A spin glass with local fields on the trellis lattice, repeating every 18 sites

The infinite trellis lattice has sites (0,0), (0,1), repeated with periods (2,0) and (1,2), with metric R² = x² + 3y². Spins σ = ±1 have H = −Σ J σσ′ − Σ η σ, with bonds on the pairs at R² = 3 and those at 4. The couplings have periods (6,0) and (3,6). A cell's sites are a (0,0), b (2,0), c (4,0), d (0,1), e (2,1), f (4,1), g (1,2), h (3,2), i (5,2), j (1,3), k (3,3), l (5,3), m (2,4), n (4,4), o (6,4), p (2,5), q (4,5), r (6,5). Two letters name a bond, which may cross into the next cell. Unless listed, J = 1 and η = 0.

Sample 1: J = −1 on ap, cf, jo, no, qr; η = −1 on h, p; η = 1 on a, c, d, g, n; η = −2 on i, r; η = 2 on o.
Sample 2: J = −1 on ap, bq, df, jk, jo, lo, pq; η = −1 on k, n, q, r; η = 1 on a; η = −2 on e.
Sample 3: J = −1 on bc, cp, dg, gh, mo; η = −2 on m; η = 2 on g, i.
Sample 4: J = −1 on ab, jm, kn, lo, pq; η = −1 on a, e, f, o, p, q; η = 1 on g, r; η = −2 on c; η = 2 on b.

Bound each sample's ground-state energy per cell, E₀, over all configurations of the infinite lattice.

Per cell, E = −S + 2W, where S is the sum of the strengths |J| and |η|, and W is that sum over the broken (positive) terms. A loop with a negative product of J, or a path [a…b] with a negative product of J and its two end fields, must break one of these terms. If such loops and paths are weighted so that those through each term add to at most its strength, their total weight is at most W. Those tried here repeat no letter, paths have at most 6 terms, and loops must close in the infinite lattice.

Sample 1 has S = 58. Its shortest candidates have 3 terms ([cp], [cr], [di], [gh], [gi], [no], [or], acp, apq, bqr, jlo, jmo, lno), and the best weights give W ≥ 8. Breaking ap, bq, di, jo, no, or, c, g in every cell (a single letter is a field) would pay for these, but gives abrq no break. Allowing up to 4 terms (50 candidates) gives 11.
The certificate puts weight 1 on apq, bqr, jmo, lno, [cr], [di], [gi], [or], bcfe, [acp], [hkn]. So E₀ ≥ −58 + 2·11 = −36.
Setting σ = +1 on the whole cell breaks ap, cf, jo, no, qr, h, i, p, r, so W = 11 and E₀ = −36. The shortest loops and paths proved 73% of W. A ground state can break terms with spare strength only at zero density, and here these are ab, ad, de, df, dg, eg, eh, fh, fi, gh, gj, hi, il, jk, jl, kl, km, mn, mp, nq, pr, o.

Sample 2 has S = 52. Its shortest candidates have 3 terms ([aq], abq, acp, bqr, dfi, jkm, jmo, lno), and the best weights give W ≥ 6. Breaking ac, aq, bq, df, jm, ln in every cell would pay for these, but gives ghkj no break. Allowing up to 4 terms (31 candidates) gives 8.
The certificate puts weight 1 on acp, bqr, dfi, jmo, lno, [aq], ghkj, mnqp. So E₀ ≥ −52 + 2·8 = −36.
Setting σ = −1 on the whole cell breaks ap, bq, df, jk, jo, lo, pq, a, so W = 8 and E₀ = −36. The shortest loops and paths proved 75% of W.

Sample 3 has S = 51. Its shortest candidates have 3 terms (acp, bcr, cpr, deg, dgi, egh, jmo), and the best weights give W ≥ 5. Breaking bc, cp, di, eg, jm in every cell would pay for these, but gives dfig no break. Allowing up to 4, 5 terms (19, 41 candidates) gives 6, 7.
The certificate puts weight 1 on acp, bcr, dgi, egh, morp, [gjm], [ilkm]. So E₀ ≥ −51 + 2·7 = −37.
Setting σ = +1 on the whole cell breaks bc, cp, dg, gh, mo, m, so W = 7 and E₀ = −37. The shortest loops and paths proved 71% of W.

Sample 4 has S = 57. Its shortest candidates have 3 terms ([bc], [be], [bq], [cr], [eg], [or], [pq], [pr], [qr], abq, apq, jkm, jlo, jmo, kln, kmn, lno), and the best weights give W ≥ 8. Breaking aq, bc, jm, kn, lo, e, q, r in every cell would pay for these, but gives abed no break. Allowing up to 4 terms (53 candidates) gives 9.
The certificate puts weight 1 on abq, jkm, jlo, kln, [be], [bc], [cr], [pq], [fhg]. So E₀ ≥ −57 + 2·9 = −39.
Setting σ = −1 on the whole cell breaks ab, jm, kn, lo, pq, b, g, r, so W = 9 and E₀ = −39. The shortest loops and paths proved 89% of W.

All this took 0.2 s, with the cell's loops and paths already listed.